Testing a trial state with one node for a Hulthén potential with exponential terms

(a) A particle in three dimensions has H = −∇² + V with V = −4/(e^r − 1) − 2e^(−r) (ħ²/2m = 1). E₀ < E₁ < … are its levels among s states. On u = rψ, with u(0) = 0, H acts as −u″ + Vu. Put z = 1 − e^(−r) ∈ (0, 1), so that z′ = 1 − z and V = −4/z + 2 + 2z. The state u = (z − 9/16)φ with φ = z e^(−2r) has as many nodes as the eigenfunction of E₁, and mean energy C. Prove or refute the claim E₁ ≤ C.
(b) As in (a), with V = −4/(e^r − 1) − 4e^(−r) (which becomes 4z − 4/z) and u = (z − 1/2)φ in place of (z − 9/16)φ.

Bounds are rounded outwards (lower ones down, upper ones up), and C is rounded towards E₁. Gaps and percentages come from the rounded numbers as printed.

(a) The variational principle covers the trial state only if it is orthogonal to the exact lowest state. Here u′/φ = −9/(16z) + 59/16 − 4z. Averaging over the normalized φ², ⟨zⁿ⁺¹⟩/⟨zⁿ⟩ = (n + 3)/(n + 7), so ⟨1/z²⟩ = 15, ⟨1/z⟩ = 3, ⟨z⟩ = 3/7, ⟨z²⟩ = 3/14 and ⟨z³⟩ = 5/42. Then
  norm = ⟨81/256 − 9z/8 + z²⟩ = 81/256 − 27/56 + 3/14 = 87/1792
  kinetic = ⟨81/(256z²) − 531/(128z) + 4633/256 − 59z/2 + 16z²⟩ = 1215/256 − 1593/128 + 4633/256 − 177/14 + 24/7 = 1061/896
  potential = ⟨−81/(64z) + 657/128 − 719z/128 − z²/4 + 2z³⟩ = −243/64 + 657/128 − 2157/896 − 3/56 + 5/21 = −149/168
so C = (1061/896 − 149/168)/(87/1792) = 1598/261 > 6.122.

The Hulthén potential V₀ = −17/(3z) has levels eₙ = −(17/3 + (n + 1)²)²/(2n + 2)² while (n + 1)² < 17/3, and a continuum from −17/3. Since
  z(V − V₀ − 113/20) = 5/3 − 73z/20 + 2z² = 2(z − 73/80)² + 13/9600 ≥ 0
min–max gives E₁ ≥ −841/144 + 113/20 = −137/720.

A second Ritz value is always an upper bound. Take φ = z e^(−r/4) and the orthogonal χ = (z − 6/7)φ. Matrix elements are taken as (g, Hh) = ∫(g′h′ + Vgh). Averaging over the normalized φ², ⟨zⁿ⁺¹⟩/⟨zⁿ⟩ = 2(n + 3)/(2n + 7), so ⟨1/z²⟩ = 15/8, ⟨1/z⟩ = 5/4, ⟨z⟩ = 6/7, ⟨z²⟩ = 16/21 and ⟨z³⟩ = 160/231. Then
  (φ, Hφ) = ⟨1/z² − 13/(2z) + 57/16 + 2z⟩ = 15/8 − 65/8 + 57/16 + 12/7 = −109/112
  (φ, Hχ) = ⟨−6/(7z²) + 53/(7z) − 661/56 + 347z/112 + 2z²⟩ = −45/28 + 265/28 − 661/56 + 1041/392 + 32/21 = 137/588
  (χ, Hχ) = ⟨36/(49z²) − 402/(49z) + 4237/196 − 3877z/196 + 407z²/112 + 2z³⟩ = 135/98 − 1005/98 + 4237/196 − 11631/686 + 407/147 + 320/231 = −921/15092
  ‖χ‖² = ⟨36/49 − 12z/7 + z²⟩ = 36/49 − 72/49 + 16/21 = 4/147
The Ritz values solve (E + 109/112)(E + 2763/1232) = 18769/9408, so E₀ ≤ −283/176 − √((391/616)² + 18769/9408) < −3.156 and E₁ ≤ −283/176 + √((391/616)² + 18769/9408) < −0.059. That is less than C, so the claim is true here.

So −0.191 ≤ E₁ ≤ −0.059, a gap of 4.1% of the spacing E₁ − E₀ (3.21). Numerically (uncertified) E₁ ≈ −0.0652. On the same scale the lower bound misses it by 3.9%, and the upper by 0.19%.

(b) Here u′/φ = −1/(2z) + 7/2 − 4z. Averaging over the normalized φ², ⟨zⁿ⁺¹⟩/⟨zⁿ⟩ = (n + 3)/(n + 7), so ⟨1/z²⟩ = 15, ⟨1/z⟩ = 3, ⟨z⟩ = 3/7, ⟨z²⟩ = 3/14 and ⟨z³⟩ = 5/42. Then
  norm = ⟨1/4 − z + z²⟩ = 1/4 − 3/7 + 3/14 = 1/28
  kinetic = ⟨1/(4z²) − 7/(2z) + 65/4 − 28z + 16z²⟩ = 15/4 − 21/2 + 65/4 − 12 + 24/7 = 13/14
  potential = ⟨−1/z + 4 − 3z − 4z² + 4z³⟩ = −3 + 4 − 9/7 − 6/7 + 10/21 = −2/3
so C = (13/14 − 2/3)/(1/28) = 22/3 > 7.333.

Let ξ = P exp(−∫W dr) have one node. States that vanish at ξ's node form a subspace of codimension one, on which Barta's argument works on each side, so E₁ ≥ inf U with U = Hξ/ξ = V + W′ − W² + (2WP′ − P″)/P. W is chosen to cancel the pole, and primes mean d/dr. Take P = z − 1/2 and W = 3/2 − 1/z. Then
  2WP′ − P″ = −2/z + 6 − 4z = (4/z − 4)(z − 1/2)
  V + W′ − W² = −2/z − 9/4 + 4z
  U = 2/z − 25/4 + 4z
  z(U + 3/5) = 2 − 113z/20 + 4z² = 4(z − 113/160)² + 31/6400 ≥ 0
so E₁ ≥ −3/5 = −0.6.

Take φ = z e^(−r/3) and the orthogonal χ = (z − 9/11)φ. Averaging over the normalized φ², ⟨zⁿ⁺¹⟩/⟨zⁿ⟩ = 3(n + 3)/(3n + 11), so ⟨1/z²⟩ = 20/9, ⟨1/z⟩ = 4/3, ⟨z⟩ = 9/11, ⟨z²⟩ = 54/77 and ⟨z³⟩ = 810/1309. Then
  (φ, Hφ) = ⟨1/z² − 20/(3z) + 16/9 + 4z⟩ = 20/9 − 80/9 + 16/9 + 36/11 = −160/99
  (φ, Hχ) = ⟨−9/(11z²) + 82/(11z) − 115/11 − 16z/99 + 4z²⟩ = −20/11 + 328/33 − 115/11 − 16/121 + 216/77 = 863/2541
  (χ, Hχ) = ⟨81/(121z²) − 936/(121z) + 2410/121 − 5716z/363 − 109z²/99 + 4z³⟩ = 180/121 − 1248/121 + 2410/121 − 17148/1331 − 654/847 + 3240/1309 = −14192/158389
  ‖χ‖² = ⟨81/121 − 18z/11 + z²⟩ = 81/121 − 162/121 + 54/77 = 27/847
The Ritz values solve (E + 160/99)(E + 14192/5049) = 744769/205821, so E₀ ≤ −1016/459 − √((3016/5049)² + 744769/205821) < −4.207 and E₁ ≤ −1016/459 + √((3016/5049)² + 744769/205821) < −0.219. That is less than C, so the claim is true here.

So −0.600 ≤ E₁ ≤ −0.219, a gap of 9.3% of the spacing E₁ − E₀ (4.11). Numerically (uncertified) E₁ ≈ −0.2401. On the same scale the lower bound misses it by 8.8%, and the upper by 0.51%.